Rotating before bounding: seven Pauli strings on four qubits

Each site has a spin ½ with Pauli matrices X, Y, Z, and a string is a product of these. Enclose the lowest eigenvalue E₀ of
  (a) H = −Y₄ + X₁Y₄ − Z₂Z₃ − Y₂Z₃ − X₃X₄ − X₁Z₂X₃ − Z₁X₂X₄
  (b) H = 3Y₄ − X₁Y₄ − 2Z₂Z₃ − Y₂Z₃ + 3X₃X₄ − 2X₁Z₂X₃ − 3Z₁X₂X₄
  (c) H = 2Y₄ − 2X₁Y₄ − Z₂Z₃ − 2Y₂Z₃ − 2X₃X₄ + X₁Z₂X₃ − 2Z₁X₂X₄

Bounds, including intermediate ones, are rounded outwards (lower ones down, upper ones up). Percentages come from the rounded numbers as printed.

(a) A sum Σ aP of mutually anticommuting strings squares to Σ a², so it is at least −√(Σ a²). Splitting the terms into such groups,
  −Z₂Z₃ − Y₂Z₃ − Z₁X₂X₄ ≥ −√(1 + 1 + 1) = −√3
  −X₃X₄ − Y₄ ≥ −√(1 + 1) = −√2
  −X₁Z₂X₃ + X₁Y₄ ≥ −2 (term by term)
and E₀ ≥ −2 − √2 − √3 ≥ −5.1463.

A unitary U = exp(iθG/2) keeps the spectrum but changes this bound, so G and θ can be chosen to improve it. A string P that anticommutes with G becomes U†PU = cP + i·sPG, where c = cos θ and s = sin θ. G = Z₁X₂Z₄ with c = 0.6, s = 0.8 sends
  −Y₄ → −0.6Y₄ + 0.8Z₁X₂X₄, −Z₂Z₃ → −0.6Z₂Z₃ + 0.8Z₁Y₂Z₃Z₄, −Y₂Z₃ → −0.6Y₂Z₃ − 0.8Z₁Z₂Z₃Z₄, −X₃X₄ → −0.6X₃X₄ − 0.8Z₁X₂X₃Y₄, −Z₁X₂X₄ → −0.6Z₁X₂X₄ − 0.8Y₄
and gives H′ = −1.4Y₄ + 0.2Z₁X₂X₄ + X₁Y₄ − 0.6Z₂Z₃ + 0.8Z₁Y₂Z₃Z₄ − 0.6Y₂Z₃ − 0.8Z₁Z₂Z₃Z₄ − 0.6X₃X₄ − 0.8Z₁X₂X₃Y₄ − X₁Z₂X₃.

Grouping again,
  −X₁Z₂X₃ − 0.6Z₂Z₃ ≥ −1.167
  −0.6Y₂Z₃ + 0.2Z₁X₂X₄ ≥ −0.633
  −0.6X₃X₄ + X₁Y₄ − 0.8Z₁X₂X₃Y₄ ≥ −1.415
  −0.8Z₁Z₂Z₃Z₄ + 0.8Z₁Y₂Z₃Z₄ − 1.4Y₄ ≥ −1.8
so E₀ ≥ −5.015.

For an upper bound, use the original H and start from the state with X₁ = Z₂X₃ = −1, Y₂Z₃ = Y₄ = 1. Apply U in turn for
  G = X₂, c₁ = 15/17, s₁ = −8/17
  G = Z₁X₂Z₄, c₂ = 12/13, s₂ = 5/13
  G = X₁X₃Z₄, c₃ = 24/25, s₃ = −7/25
Only products of the fixed strings have nonzero means in the starting state, so ⟨Y₄⟩ = c₂c₃ = 288/325, ⟨X₁Y₄⟩ = −c₃ = −24/25, ⟨Z₂Z₃⟩ = −s₁c₂c₃ = 2304/5525, ⟨Y₂Z₃⟩ = c₁c₂c₃ = 864/1105, ⟨X₃X₄⟩ = −s₃ = 7/25, ⟨X₁Z₂X₃⟩ = c₁ = 15/17, ⟨Z₁X₂X₄⟩ = s₂ = 5/13. This gives ⟨H⟩ = −288/325 − 24/25 − 2304/5525 − 864/1105 − 7/25 − 15/17 − 5/13 ≤ −4.5920.

Hence −5.015 ≤ E₀ ≤ −4.5920, a gap of 9.2% of the trial energy's depth below the spectrum's mean (at 0). Numerically (uncertified) E₀ ≈ −4.6447, so the lower bound has 88% of the slack.

(b) Grouping the terms,
  −2Z₂Z₃ − Y₂Z₃ − 3Z₁X₂X₄ ≥ −√(4 + 1 + 9) = −√14
  3X₃X₄ + 3Y₄ ≥ −√(9 + 9) = −3√2
  −2X₁Z₂X₃ − X₁Y₄ ≥ −3 (term by term)
and E₀ ≥ −3 − 3√2 − √14 ≥ −10.9843.

G = X₁X₃Z₄ with c = 0.96, s = 0.28 sends
  3Y₄ → 2.88Y₄ − 0.84X₁X₃X₄, −X₁Y₄ → −0.96X₁Y₄ + 0.28X₃X₄, −2Z₂Z₃ → −1.92Z₂Z₃ + 0.56X₁Z₂Y₃Z₄, −Y₂Z₃ → −0.96Y₂Z₃ + 0.28X₁Y₂Y₃Z₄, 3X₃X₄ → 2.88X₃X₄ + 0.84X₁Y₄
and gives H′ = 2.88Y₄ − 0.84X₁X₃X₄ − 0.12X₁Y₄ + 3.16X₃X₄ − 1.92Z₂Z₃ + 0.56X₁Z₂Y₃Z₄ − 0.96Y₂Z₃ + 0.28X₁Y₂Y₃Z₄ − 2X₁Z₂X₃ − 3Z₁X₂X₄.

Grouping again,
  −2X₁Z₂X₃ + 0.56X₁Z₂Y₃Z₄ ≥ −2.077
  −1.92Z₂Z₃ − 0.96Y₂Z₃ − 3Z₁X₂X₄ − 0.84X₁X₃X₄ ≥ −3.784
  3.16X₃X₄ + 2.88Y₄ ≥ −4.276
  0.28X₁Y₂Y₃Z₄ − 0.12X₁Y₄ ≥ −0.305
so E₀ ≥ −10.442.

For an upper bound, use the original H and start from the state with X₁ = Z₂X₃ = Y₄ = −1, Y₂Z₃ = 1. Apply U in turn for
  G = Z₁X₂Z₄, c₁ = 4/5, s₁ = −3/5
  G = X₁X₃Z₄, c₂ = 4/5, s₂ = −3/5
  G = X₁Y₃, c₃ = 24/25, s₃ = 7/25
Then ⟨Y₄⟩ = −c₁c₂ = −16/25, ⟨X₁Y₄⟩ = c₂ = 4/5, ⟨Z₂Z₃⟩ = s₃ = 7/25, ⟨Y₂Z₃⟩ = c₁c₂c₃ = 384/625, ⟨X₃X₄⟩ = s₂c₃ = −72/125, ⟨X₁Z₂X₃⟩ = c₃ = 24/25, ⟨Z₁X₂X₄⟩ = −s₁c₃ = 72/125. This gives ⟨H⟩ = 3·(−16/25) − 4/5 − 2·(7/25) − 384/625 + 3·(−72/125) − 2·(24/25) − 3·(72/125) = −9.2704.

Hence −10.442 ≤ E₀ ≤ −9.2704, a gap of 13% of the trial energy's depth below the spectrum's mean (at 0). Numerically E₀ ≈ −9.8090, so the lower bound has 54% of the slack.

(c) Grouping the terms,
  −Z₂Z₃ − 2Y₂Z₃ − 2Z₁X₂X₄ ≥ −√(1 + 4 + 4) = −3
  −2X₃X₄ + 2Y₄ ≥ −√(4 + 4) = −2√2
  X₁Z₂X₃ − 2X₁Y₄ ≥ −3 (term by term)
and E₀ ≥ −6 − 2√2 ≥ −8.8285.

G = X₃Z₄ with c = 0.6, s = −0.8 sends
  2Y₄ → 1.2Y₄ + 1.6X₃X₄, −2X₁Y₄ → −1.2X₁Y₄ − 1.6X₁X₃X₄, −Z₂Z₃ → −0.6Z₂Z₃ − 0.8Z₂Y₃Z₄, −2Y₂Z₃ → −1.2Y₂Z₃ − 1.6Y₂Y₃Z₄, −2X₃X₄ → −1.2X₃X₄ + 1.6Y₄, −2Z₁X₂X₄ → −1.2Z₁X₂X₄ + 1.6Z₁X₂X₃Y₄
and gives H′ = 2.8Y₄ + 0.4X₃X₄ − 1.2X₁Y₄ − 1.6X₁X₃X₄ − 0.6Z₂Z₃ − 0.8Z₂Y₃Z₄ − 1.2Y₂Z₃ − 1.6Y₂Y₃Z₄ + X₁Z₂X₃ − 1.2Z₁X₂X₄ + 1.6Z₁X₂X₃Y₄.

Grouping again,
  X₁Z₂X₃ ≥ −1
  −0.6Z₂Z₃ − 1.2Y₂Z₃ + 0.4X₃X₄ ≥ −1.4
  −1.2Z₁X₂X₄ − 1.6X₁X₃X₄ + 2.8Y₄ ≥ −3.441
  −0.8Z₂Y₃Z₄ − 1.6Y₂Y₃Z₄ − 1.2X₁Y₄ + 1.6Z₁X₂X₃Y₄ ≥ −2.684
so E₀ ≥ −8.525.

For an upper bound, use the original H and start from the state with X₁ = Y₄ = −1, Z₂X₃ = Y₂Z₃ = 1. Apply U in turn for
  G = Z₁X₂Z₄, c₁ = 15/17, s₁ = −8/17
  G = X₁X₃Z₄, c₂ = 12/13, s₂ = 5/13
  G = X₂, c₃ = 24/25, s₃ = −7/25
Then ⟨Y₄⟩ = −c₁c₂ = −180/221, ⟨X₁Y₄⟩ = c₂ = 12/13, ⟨Z₂Z₃⟩ = −c₁c₂s₃ = 252/1105, ⟨Y₂Z₃⟩ = c₁c₂c₃ = 864/1105, ⟨X₃X₄⟩ = s₂ = 5/13, ⟨X₁Z₂X₃⟩ = −c₃ = −24/25, ⟨Z₁X₂X₄⟩ = −s₁ = 8/17. This gives ⟨H⟩ = 2·(−180/221) − 2·(12/13) − 252/1105 − 2·(864/1105) − 2·(5/13) − 24/25 − 2·(8/17) ≤ −7.9373.

Hence −8.525 ≤ E₀ ≤ −7.9373, a gap of 7.4% of the trial energy's depth below the spectrum's mean (at 0). Numerically E₀ ≈ −8.0292, so the lower bound has 84% of the slack.